H in a harmonic well: from a local energy fitted at a few configurations to a proof

An electron moves at distance r from a charge 1 fixed at the origin, and at distance ρ from the z axis. A harmonic trap centred on the origin has frequency 1 along z and 0 across. E is the ground-state energy. In atomic units
  H = −∇²/2 + V, with V = z²/2 − 1/r.
A large variational calculation gives E ≈ −0.245909 (computed), and the continuum starts at 0.5. The task is to prove a lower bound without a basis set.

The configurations are 0 ≤ ρ ≤ r, and V = −1/r + r²/2 − ρ²/2. The lowest state is unique and has no nodes, so it is a function of r and ρ. With Δ = ∇²,
  |∇r|² = 1, |∇ρ|² = 1, ∇r·∇ρ = ρ/r, Δr = 2/r, Δρ = 1/ρ.

The local energy of φ = exp(−S) is
  W = Hφ/φ = V + ΔS/2 − |∇S|²/2.
For any state ψ of this form, integration by parts gives ⟨ψ|H − W|ψ⟩ = ∫|∇ψ − ψ∇φ/φ|²/2 ≥ 0, so E ≥ inf W (Barta's inequality). Here S must be finite inside the region. It may have cusps, but no kink across a surface, which would add a delta function to W. It is easy to choose the coefficients that maximize the lowest W on a sample of configurations, but that proves nothing, since the optimum tends to push W down wherever it is not sampled. So minimize W numerically to find a counterexample, a simple configuration where W is lower, add it to the sample, and optimize again. The coefficients are rounded one at a time, optimizing the rest again. Rounding can lower W a little. The final bound is a round number just below inf W, and its gap to E comes from the printed numbers. Where W can diverge, the constraint is that its leading coefficient is not negative. Limits are for ε → 0⁺.

Take S = αr + β(r² − ρ²) + γ(r² − ρ²)/(3 + r), for which
  W = (α − 1)/r + β + r²/2 − ρ²/2 + γ/(3 + r) − γ(r² − ρ²)/(r(3 + r)²) − 2γr/(3 + r)² + 2γρ²/(r(3 + r)²) + γ(r² − ρ²)/(3 + r)³ − (α + 2βr + 2γr/(3 + r) − γ(r² − ρ²)/(3 + r)²)²/2 − (−2βρ − 2γρ/(3 + r))²/2 − ρ(α + 2βr + 2γr/(3 + r) − γ(r² − ρ²)/(3 + r)²)(−2βρ − 2γρ/(3 + r))/r.
The last two terms of S were picked by scanning about 70 simple ones, with constants sized from the variational wave function. That scan already optimized S over all configurations, and proved E ≥ −0.276 with
  S = 1.04r + 0.5(r² − ρ²) − 1.08(r² − ρ²)/(3 + r).
Here the coefficients are found again from a sample, and the known optimum's gap to E sets how finely to round, and when to stop.

Begin with a sample of typical configurations, drawn at random from the variational wave function and moved to the nearest points of a coarse grid:
  r = 0.35, ρ = 0.25 (at 46° to the axis): W ≈ −2.827 + 2.857α + β + 0.2543γ − (0.7071α + 0.2424β + 0.06859γ)² − (0.2474β + 0.07386γ)²
  r = 1.25, ρ = 0.25 (at 12° to the axis): W ≈ −0.05 + 0.8α + β + 0.055526γ − (0.70711α + 1.6971β + 0.34059γ)² − (0.34641β + 0.081508γ)²
  r = 1.5, ρ = 1.5 (perpendicular to the axis): W = −α²/2 + 2α/3 + β + 2γ/9 − 2/3
  r = 0.6, ρ = 0.5 (at 56° to the axis): W ≈ −1.612 + 1.667α + β + 0.2377γ − (0.7071α + 0.2593β + 0.06602γ)² − (0.3909β + 0.1086γ)²

Round 1. The best coefficients for the sample are about γ = −12, β = 3.024 and α = 1.131, and the lowest W in it is then −0.196. That is above the computed E, so W must be lower somewhere else.
A counterexample is r = 1/ε, ρ = 0 (far away, along the axis), where
  ε²W → 1/2 − 2β².
With these coefficients that is −18, so W → −∞. Add it to the sample.

Round 2. The best coefficients for the sample are about γ = −1.1, β = 0.5 and α = 1.056, and the lowest W in it is then −0.265.
A counterexample is r = 1, ρ = 1 (perpendicular to the axis), where
  W = −α²/2 + α + β + γ/4 − 1.
With these coefficients that is −0.277. Add it to the sample.

Round 3. The best coefficients for the sample are about γ = −1.07, β = 0.499 and α = 1.041, and the lowest W in it is then −0.270.
A counterexample is r = 1, ρ = 0 (along the axis), where
  W ≈ −0.5 + α + β + 0.078125γ − (0.70711α + 1.4142β + 0.30936γ)².
With these coefficients that is −0.277. Add it to the sample.

Round 4. The best coefficients for the sample are about γ = −1.08, β = 0.499 and α = 1.04, and the lowest W in it is then −0.272.
A counterexample is r = 0.7, ρ = 0.7 (perpendicular to the axis), where
  W = −α²/2 + 10α/7 + β + 10γ/37 − 10/7.
With these coefficients that is −0.277. Add it to the sample.

Round 5. The best coefficients for the sample are about γ = −1.09, β = 0.5 and α = 1.05, and the lowest W in it is then −0.274.
No configuration is much lower now. With S = 1.05r + 0.5(r² − ρ²) − 1.09(r² − ρ²)/(3 + r), the inequality W ≥ −0.276, with its denominators cleared, was verified rigorously for all configurations by Bernstein subdivision. That proves E ≥ −0.276, which leaves a gap of 0.030 to the computed E. This bound is the same as the one that the scan had already proved. Without rounding, the lowest W in the sample could reach −0.274 (computed). So no coefficients can give more than about that, and the rest of the gap needs more terms.